Two-electron density-matrix bounds for quartet BeC⁻, (7e, 8o)

The bond length is set to 1.70 Å. H is the Coulomb Hamiltonian of 7 electrons in the 8 natural orbitals of a ⁴A₂ CASSCF/cc-pVDZ solution, with 2 inner orbitals (2 a₁) kept full. This finite model is defined by its integrals in double precision, and its lower bounds say nothing about the continuum.

Orbitals (C2v labels; main atomic weights):
1 (a₁): σ; C 2s 82%, Be 2s 12%
2 (a₁): σ; C 2p 45%, Be 2s 40%
3 (a₁): σ*; C 2p 42%, Be 2s 34%
4 (b₁), 5 (b₂): π; C 2p 81%, Be 2p 18%
6 (b₁), 7 (b₂): π*; Be 2p 78%, C 2p 19%
8 (a₁): σ*; Be 2p 65%, Be 2s 12%

The determinant Φ with occupations |22111000⟩ and unpaired spins up lies at −52.3058 hartree. E is H's lowest quartet eigenvalue, in millihartree (mEh) from there, and −E will be called the correlation energy. How closely does each positivity condition bound E, and what does it forbid?

Energy bounds are rounded outwards (lower ones down, upper ones up). The gaps and percentages that follow come from the printed numbers, and are rounded down where marked ≥.

⟨H⟩ is linear in the one- and two-electron density matrices (the moments), so its minimum under conditions that every state obeys is a lower bound, here certified in interval arithmetic. The minimizing moments are called the optimum. With annihilators a, occupations n = a†a and their total N, ⟨B†B⟩ ≥ 0 for any linear combination B of monomials aa (D), a†a† (Q) or a†a (G). For aaa (T1) or a†aa (T2), the three-electron terms cancel in ⟨B†B + BB†⟩ ≥ 0. With S_z = S = 3/2, the sum rules are ⟨X(N↑ − 5)⟩ = ⟨X(N↓ − 2)⟩ = ⟨XS₊⟩ = 0 for X = 1 or a†a. They fix 10 ↑↑, 10 ↑↓ and 1 ↓↓ electron pairs, and 3, 18 and 15 hole pairs. The 876 distinct moments fill blocks of these sizes.
operators | A₁ | A₂ | B₁ | B₂
D, Q, ΔS_z = 0 | 24 | 8 | 16 | 16
D, Q, ΔS_z = ±1 | 8 | 4 | 8 | 8
G, ΔS_z = 0 | 48 | 16 | 32 | 32
G, ΔS_z = ±1 | 24 | 8 | 16 | 16
T1, ΔS_z = ±1/2 | 64 | 48 | 56 | 56
T1, ΔS_z = ±3/2 | 12 | 16 | 14 | 14
T2, ΔS_z = ±1/2 | 224 | 144 | 184 | 184
T2, ΔS_z = ±3/2 | 64 | 48 | 56 | 56

H couples Φ by V = 78 mEh to a function with occupations |21210010⟩ that lies Δ = 342 above it, so those two alone reach about Δ/2 − √(V² + Δ²/4) = −17. Full CI (352 ⁴A₂ functions) gives a state Ψ with the leading weights |22111000⟩ 0.894, |21210010⟩ 0.022, |21201100⟩ 0.022, |22100110⟩ 0.0050, |20111200⟩ 0.0050, |20111020⟩ 0.0050 and occupations 1.975, 1.899, 1.033, 0.976, 0.976, 0.060, 0.060, 0.023. Ψ proves E ≤ −74.324 and is numerically exact, so a lower bound's gap to that is its own slack. Among cheaper upper bounds, CISD (83 functions) gives −69.1, CISDT (220 functions) gives −72.77 and CISDTQ (330 functions) gives −74.265, with excitations counted by orbital occupations.

In the ladder, Pauli caps each spin orbital at one electron. An eigenvalue is the least value of a condition's mean square over B with coefficients of norm 1, and the last column has those below −10⁻⁵ of the next two conditions, at each optimum.
conditions | E ≥ | gap | gap over −E | seconds | eigenvalues
D | −2124 | 2049.676 | 2758% | 1.2 | Q −2.3, G −9.2
D+Pauli | −1546 | 1471.676 | 1980% | 0.8 | Q −0.88, G −2.9
DQ | −560 | 485.676 | 653% | 1.0 | G −1.2, T1 −0.35
DG | −92.18 | 17.856 | 24% | 1.5 | Q −0.027, T1 −0.028
DQG | −85.38 | 11.056 | 15% | 1.6 | T1 −0.014, T2 −0.018
DQG+T1 | −80.08 | 5.756 | 7.7% | 3.2 | T2 −0.0058
DQG+T2 | −74.863 | 0.539 | 0.73% | 15 | T1 −0.00033
DQG+T1+T2 | −74.849 | 0.525 | 0.71% | 20 | –

D alone lets orbital 1 [σ] hold 3.14 electrons, and Pauli closes 28% of the D gap.

The D+Pauli optimum violates Q, for example on orbitals 1, 2 [σ] and 3 [σ*]. Take B₁ = a†₁↑a†₂↑ and B₂ = a†₂↑a†₃↑.
rounded mean of | Ψ | D+Pauli
B₁†B₁ = (1−n₁↑)(1−n₂↑) = 1 − n₁↑ − n₂↑ + n₁↑n₂↑ | 0.000 | 1.496
B₂†B₂ = (1−n₂↑)(1−n₃↑) = 1 − n₂↑ − n₃↑ + n₂↑n₃↑ | 0.000 | −0.093
B₁†B₂ = (1 − n₂↑)a†₃↑a₁↑ | 0.000 | −1.212
The last column's −0.093 for B₂ is already impossible, and the cross term makes it worse. For B = B₁ + B₂, ⟨B†B⟩ = 1.496 − 0.093 − 2×1.212 = −1.021, against 0.000 in Ψ. In all, Q closes 67% of the D+Pauli gap. Imposing this 2×2 block alone gives E ≥ −1538, or 0.8% of the gain from Q. All of Q on these 3 orbitals gives E ≥ −1394, or 15% of that gain.

The DQ optimum violates G, for example on orbitals 5 [π] and 7 [π*]. Take B₁ = a†₇↓a₅↓ and B₂ = a†₅↑a₇↑.
rounded mean of | Ψ | DQ
B₁†B₁ = n₅↓(1−n₇↓) = n₅↓ − n₅↓n₇↓ | 0.010 | 0.063
B₂†B₂ = (1−n₅↑)n₇↑ = n₇↑ − n₅↑n₇↑ | 0.034 | −0.070
B₁†B₂ = a†₅↓a₇↓a†₅↑a₇↑ = a†₅↑a†₅↓a₇↓a₇↑ | 0.000 | −0.412
The last column's −0.070 for B₂ is already impossible, and the cross term makes it worse. For B = B₁ + B₂, ⟨B†B⟩ = 0.063 − 0.070 − 2×0.412 = −0.831, against 0.044 in Ψ. In all, G closes 98% of the DQ gap. Imposing this 2×2 block alone gives E ≥ −554, or 1.3% of the gain from G. All of G on these 2 orbitals gives E ≥ −542, or 3.8% of that gain.

The DG optimum violates Q, for example on orbitals 4, 5 [π] and 6, 7 [π*]. Take B₁ = a†₆↑a†₇↑ and B₂ = a†₄↑a†₅↑.
rounded mean of | Ψ | DG
B₁†B₁ = (1−n₆↑)(1−n₇↑) = 1 − n₆↑ − n₇↑ + n₆↑n₇↑ | 0.907 | 0.891
B₂†B₂ = (1−n₄↑)(1−n₅↑) = 1 − n₄↑ − n₅↑ + n₄↑n₅↑ | 0.008 | −0.001
B₁†B₂ = a₇↑a₆↑a†₄↑a†₅↑ = a†₄↑a†₅↑a₇↑a₆↑ | −0.069 | −0.087
The last column's −0.001 for B₂ is already impossible, and the cross term makes it worse. For B = B₁ + 7B₂, ⟨B†B⟩ = 0.891 − 49×0.001 − 14×0.087 = −0.376, against 0.333 in Ψ. In all, Q closes 38% of the DG gap. Imposing this 2×2 block alone gives E ≥ −92.00, or 2.6% of the gain from Q. All of Q on these 4 orbitals gives E ≥ −91.69, or 7.2% of that gain.

The DQG optimum violates T1, for example on orbitals 1 [σ] and 6, 7 [π*]. For B = a₇↑a₆↑a₁↓ (braces are anticommutators), {B†, B} = n₁↓n₆↑n₇↑ + (1−n₁↓)(1−n₆↑)(1−n₇↑) = 1 − n₁↓ − n₆↑ − n₇↑ + n₁↓n₆↑ + n₁↓n₇↑ + n₆↑n₇↑ has the mean 0.013 in Ψ, but −0.003 in that optimum. In all, T1 closes 48% of the DQG gap. Imposing this inequality alone gains next to nothing. All of T1 on these 3 orbitals gives E ≥ −85.36, or 0.4% of the gain from T1.

The DQG optimum violates T2, for example on orbitals 1 [σ], 4, 5 [π] and 6, 7 [π*]. Take B₁ = a†₆↑a₅↑a₁↓ and B₂ = a†₄↑a₇↑a₁↓.
rounded mean of | Ψ | DQG
{B₁†, B₁} = n₁↓n₅↑(1−n₆↑) + (1−n₁↓)(1−n₅↑)n₆↑ = n₆↑ + n₁↓n₅↑ − n₁↓n₆↑ − n₅↑n₆↑ | 0.9137 | 0.9065
{B₂†, B₂} = n₁↓(1−n₄↑)n₇↑ + (1−n₁↓)n₄↑(1−n₇↑) | 0.0164 | 0.0042
{B₁†, B₂} = −[n₁↓ + (1−n₁↓)]a†₄↑a†₅↑a₇↑a₆↑ = −a†₄↑a†₅↑a₇↑a₆↑ | 0.0691 | 0.0777
In the last column the cross term's size exceeds the Cauchy–Schwarz limit √(0.9065×0.0042) = 0.0617. For B = B₁ − 9B₂, ⟨B†B + BB†⟩ = 0.9065 + 81×0.0042 − 18×0.0777 = −0.1519, against 0.9983 in Ψ. In all, T2 closes 95% of the DQG gap. Imposing this 2×2 block alone gains next to nothing. All of T2 on these 5 orbitals gives E ≥ −84.94, or 4.2% of the gain from T2.

The DQG+T1 optimum violates T2, for example on orbitals 1, 2 [σ], 3 [σ*], 4, 5 [π] and 6, 7 [π*]. Take B₁ = a†₁↓a₇↓a₅↑, B₂ = a†₁↓a₆↓a₄↑, B₃ = a†₁↓a₃↓a₂↑ and B₄ = a†₁↓a₃↓a₁↑.
rounded mean of | Ψ | DQG+T1
{B₁†, B₁} = (1−n₁↓)n₅↑n₇↓ + n₁↓(1−n₅↑)(1−n₇↓) = n₁↓ − n₁↓n₅↑ − n₁↓n₇↓ + n₅↑n₇↓ | 0.0341 | 0.0367
{B₂†, B₂} = (1−n₁↓)n₄↑n₆↓ + n₁↓(1−n₄↑)(1−n₆↓) | 0.0341 | 0.0367
{B₃†, B₃} = (1−n₁↓)n₂↑n₃↓ + n₁↓(1−n₂↑)(1−n₃↓) | 0.0144 | 0.0111
{B₄†, B₄} = n₁↑(1−n₁↓)n₃↓ + (1−n₁↑)n₁↓(1−n₃↓) | 0.0042 | 0.0027
{B₁†, B₂} = [(1−n₁↓) + n₁↓]a†₅↑a†₇↓a₆↓a₄↑ = a†₅↑a†₇↓a₆↓a₄↑ | 0.0001 | 0.0004
{B₁†, B₃} = [(1−n₁↓) + n₁↓]a†₅↑a†₇↓a₃↓a₂↑ = a†₅↑a†₇↓a₃↓a₂↑ | 0.0111 | 0.0118
{B₁†, B₄} = [(1−n₁↓) + n₁↓]a†₅↑a†₇↓a₃↓a₁↑ = a†₅↑a†₇↓a₃↓a₁↑ | 0.0010 | 0.0012
{B₂†, B₃} = [(1−n₁↓) + n₁↓]a†₄↑a†₆↓a₃↓a₂↑ = a†₄↑a†₆↓a₃↓a₂↑ | 0.0111 | 0.0118
{B₂†, B₄} = [(1−n₁↓) + n₁↓]a†₄↑a†₆↓a₃↓a₁↑ = a†₄↑a†₆↓a₃↓a₁↑ | 0.0010 | 0.0012
{B₃†, B₄} = [(1−n₁↓)n₃↓ − n₁↓(1−n₃↓)]a†₂↑a₁↑ = −(n₁↓ − n₃↓)a†₂↑a₁↑ | −0.0018 | −0.0046
For B = B₁ + B₂ − 3B₃ − 3B₄, the last column gives ⟨B†B + BB†⟩ = 0.0367 + 0.0367 + 9×0.0111 + 9×0.0027 + 2×0.0004 − 6×0.0118 − 6×0.0012 − 6×0.0118 − 6×0.0012 − 18×0.0046 = −0.0404, against 0.0582 in Ψ. In all, T2 closes 91% of the DQG+T1 gap. Imposing this 4×4 block alone gives E ≥ −80.01, or 1.3% of the gain from T2. All of T2 on these 7 orbitals gives E ≥ −79.62, or 8.8% of that gain.

The optima's moments, here and above, are uncertified. In this selection, n with no arrow counts both spins, and S is an orbital's spin.
rounded mean of | Ψ | DQG+T1+T2 | DQG+T1 | DQG | DQ
n₁ | 1.975 | 1.973 | 1.969 | 1.961 | 1.280
n₂ | 1.899 | 1.894 | 1.844 | 1.803 | 1.126
n₃ | 1.033 | 1.033 | 1.028 | 1.036 | 0.843
n₄, n₅ | 0.976 | 0.976 | 0.991 | 1.005 | 0.994
n₆, n₇ | 0.060 | 0.062 | 0.075 | 0.080 | 0.721
n₈ | 0.023 | 0.024 | 0.027 | 0.031 | 0.321
a†₆↑a†₆↓a₂↓a₂↑ | −0.068 | −0.068 | −0.068 | −0.066 | −0.188
a†₈↑a†₈↓a₁↓a₁↑ | −0.034 | −0.035 | −0.042 | −0.050 | 0.002
a†₈↑a†₈↓a₂↓a₂↑ | −0.026 | −0.026 | −0.033 | −0.034 | −0.004
S₄·S₅ | 0.230 | 0.229 | 0.219 | 0.209 | 0.138
S₃·S₄ | 0.227 | 0.226 | 0.217 | 0.208 | 0.124

So −74.849 ≤ E ≤ −74.324. CISD provably holds at least 69.1/85.38 ≥ 80.9% of the correlation energy by DQG, and 69.1/74.849 ≥ 92.3% by DQG+T1+T2.